Anticommutation bounds for Ising bonds with mixed axes in a field on a 15-site fragment of the simple cubic lattice

With Pauli matrices X, Y, Z on 15 sites, H is the sum of
−3XᵢXⱼ on i–j = 1–2, 2–7, 3–9, 5–7, 7–13, 8–9, 10–11, 12–13, 14–15
−2ZᵢZⱼ on i–j = 1–5, 3–4, 4–11, 5–6, 5–12, 6–8, 7–8, 8–10, 9–11, 9–14, 11–15
−2Zᵢ on every site
Bound its lowest eigenvalue E₀.

Bounds, including those on the stars' eigenvalues, are rounded outwards (lower ones down, upper ones up). Percentages come from the printed bounds.

The 35 terms alone give E₀ ≥ −9×3 − 26×2 = −79. If strings P anticommute in pairs, (Σ cP)² = Σ c². Split H into such groups, and add up their minima:
  −3X₁X₂ − 2Z₁ ≥ −√13
  −3X₂X₇ − 2Z₂ ≥ −√13
  −3X₃X₉ − 2Z₃Z₄ ≥ −√13
  −3X₅X₇ − 2Z₅Z₆ ≥ −√13
  −3X₇X₁₃ − 2Z₁₃ ≥ −√13
  −3X₈X₉ − 2Z₆Z₈ ≥ −√13
  −3X₁₀X₁₁ − 2Z₄Z₁₁ ≥ −√13
  −3X₁₂X₁₃ − 2Z₁₂ ≥ −√13
  −3X₁₄X₁₅ − 2Z₁₄ ≥ −√13
  the 17 terms left, one by one, ≥ −34
So E₀ ≥ −9×√13 − 17×2 ≥ −66.450.

Halving some terms between two groups does better:
  −1.5X₁X₂ − 2Z₁Z₅ ≥ −2.5
  −1.5X₁X₂ − 2Z₁ ≥ −2.5
  −1.5X₂X₇ − 2Z₂ ≥ −2.5
  −1.5X₂X₇ − 2Z₇ ≥ −2.5
  −1.5X₃X₉ − 2Z₃Z₄ ≥ −2.5
  −1.5X₃X₉ − 2Z₃ ≥ −2.5
  −1.5X₅X₇ − 2Z₅Z₆ ≥ −2.5
  −1.5X₅X₇ − 2Z₅ ≥ −2.5
  −1.5X₇X₁₃ − 2Z₇Z₈ ≥ −2.5
  −1.5X₇X₁₃ − 2Z₁₃ ≥ −2.5
  −1.5X₈X₉ − 2Z₈ ≥ −2.5
  −1.5X₈X₉ − 2Z₉ ≥ −2.5
  −1.5X₁₀X₁₁ − 2Z₉Z₁₁ ≥ −2.5
  −1.5X₁₀X₁₁ − 2Z₁₀ ≥ −2.5
  −1.5X₁₂X₁₃ − 2Z₅Z₁₂ ≥ −2.5
  −1.5X₁₂X₁₃ − 2Z₁₂ ≥ −2.5
  −1.5X₁₄X₁₅ − 2Z₉Z₁₄ ≥ −2.5
  −1.5X₁₄X₁₅ − 2Z₁₁Z₁₅ ≥ −2.5
  the 8 terms left, one by one, ≥ −16
So E₀ ≥ −18×2.5 − 8×2 ≥ −61.000.

Or split H into stars, each with the field on a site and half of each of its bonds. Their lowest eigenvalues are at least −3.355 for {1,3,10,12,14,15}, −3.606 for {2,13}, −4 for {4,6}, −5.221 for {5,8,11}, −5.409 for {7} and −5.001 for {9}, so E₀ ≥ −61.415.

From above, take a stabilizer state with Z₁ = Z₂ = Z₃ = Z₄ = Z₅ = Z₆ = Z₇ = Z₈ = Z₉ = Z₁₀ = Z₁₁ = Z₁₂ = Z₁₃ = Z₁₄ = Z₁₅ = +1. Then Z₁Z₅ = Z₁·Z₅ = +1, Z₃Z₄ = Z₃·Z₄ = +1, Z₄Z₁₁ = Z₄·Z₁₁ = +1, Z₅Z₆ = Z₅·Z₆ = +1, Z₅Z₁₂ = Z₅·Z₁₂ = +1, Z₆Z₈ = Z₆·Z₈ = +1, Z₇Z₈ = Z₇·Z₈ = +1, Z₈Z₁₀ = Z₈·Z₁₀ = +1, Z₉Z₁₁ = Z₉·Z₁₁ = +1, Z₉Z₁₄ = Z₉·Z₁₄ = +1 and Z₁₁Z₁₅ = Z₁₁·Z₁₅ = +1. The other 9 terms average 0, as each anticommutes with one of these (X₁X₂ with Z₁, X₂X₇ with Z₂, X₃X₉ with Z₃, X₅X₇ with Z₅, X₇X₁₃ with Z₇, X₈X₉ with Z₈, X₁₀X₁₁ with Z₁₀, X₁₂X₁₃ with Z₁₂, …). So E₀ ≤ −26×2 = −52.

A Lanczos vector on 32,768 states certifies E₀ ≤ −57.26095. Relative to that upper bound, the groups are 6.5% off, the stars 7.3% and the stabilizer state 9.2%. A moment bound minimizes ⟨H⟩ requiring only ⟨O†O⟩ ≥ 0, for O in the span of 1 and:
  the 45 single Paulis (122 moments after symmetry): E₀ ≥ −61.781, 7.9% off
  the 35 terms, knowing only which anticommute (Lovász): E₀ ≥ −59.464, 3.8% off
  the terms, with their true products (396 moments): E₀ ≥ −58.764, 2.6% off
  + all strings on a site or bond (1124 moments, 1 s): E₀ ≥ −57.2667, 0.010% off
  + products of touching terms (1966 moments, 3 s): E₀ ≥ −57.2618, 0.0015% off

Uncertified means of each type of term:
term | Lovász | last relaxation | a ground state
XX | 0.508 | 0.400 | 0.400
ZZ | 0.876 | 0.890 | 0.890
Z | 0.882 | 0.896 | 0.896